The mixture A₃B in a two-dimensional trap, with Coulomb forces

Three bosons A of mass 1 and one particle B of mass 6 move in ℝ², each with p²/2m + ½mx² (ħ = ω = 1). A pair at distance r has V = 2.25/r for AA and V = 0.75/r for AB. E is the ground-state energy.

Bounds, including those on the pairs' levels, are rounded outwards (lower ones down, upper ones up). The gap and its percentage come from the printed numbers.

The total mass is 3 + 6 = 9. Post's identity makes H − 1 a sum of pair terms ½wp² + ½kr² + V, with k = mm′/9 and w = (m + m′)²/(9mm′). Bazley's projection certifies their levels.
pair | number | k | w | √(wk) | first order | level ≥
AA | 3 | 1/9 | 4/9 | 0.2222 | 0.2222 + 2.8200 | 1.4287
AB | 3 | 2/3 | 49/54 | 0.7778 | 0.7778 + 1.2307 | 1.7152
So E ≥ 1 + 3 × 1.4287 + 3 × 1.7152 = 10.4317.

The internal kinetic energy of A₃ can be reshared, since any normalized mix of pᵢ − P/N, pⱼ − P′/N′ and two species' relative momentum is conjugate to r, with P and P′ their total momenta. A share s from N bosons of total mass M gives like pairs w = 4s/M, and n unlike pairs √w = Σ√(s(N − 1)²/Mn) + √((M + M′)²/9MM′n). A gives 0.38 (was 1/3) to AA and 0.62 (was 2/3) to AB (0.34 s to optimize).
pair | w, rounded down | √(wk) | first order | level ≥
AA | 0.38 × 4/3 ≥ 0.50666 | 0.2373 | 0.2373 + 2.7291 | 1.4415
AB | [√(0.62 × 4/9) + √(1/6)]² ≥ 0.87082 | 0.7619 | 0.7619 + 1.2435 | 1.7031
Now E ≥ 1 + 3 × 1.4415 + 3 × 1.7031 = 10.4338.

From above take exp(−½Σar²), with a = −0.077 for AA and 0.52 for AB. A pair has ⟨r²⟩ = R and ⟨1/r⟩ = √(π/R), where R is its resistance in a network of conductances a. Modes within A have stiffness −3 × 0.077 + 1 × 0.52 = 0.289. Energies are rounded up.
pair | R | (1/2)a(1/m + 1/m′) | (1/2)kR | ⟨V⟩ | all such pairs
AA | 2/0.289 ≈ 6.9204 | −0.0770 | 0.3845 | 1.5160 | 5.4705
AB | (2/3)/0.289 + 1/1.560 ≈ 2.948 | 0.3034 | 0.9827 | 0.7743 | 6.1812
With the centre of mass, E ≤ 12.6517.

So 10.4338 ≤ E ≤ 12.6517. The gap 2.2179 is 32% of the trial state's Σ|⟨V⟩| = 6.87, and resharing gained little. Gaussians of the unrounded widths overshoot the reshared levels by totals of 1.4868 for AA and 0.6048 for AB, leaving 0.1263 for the trial state's extra kinetic energy and rounding.

Scaling every V gives:
V for AB | A's share to AB | Post | reshared | upper
0.15/r | 0.71 | 5.846 | 5.848 | 6.193
3/r | 0.65 | 21.097 | 21.098 | 28.602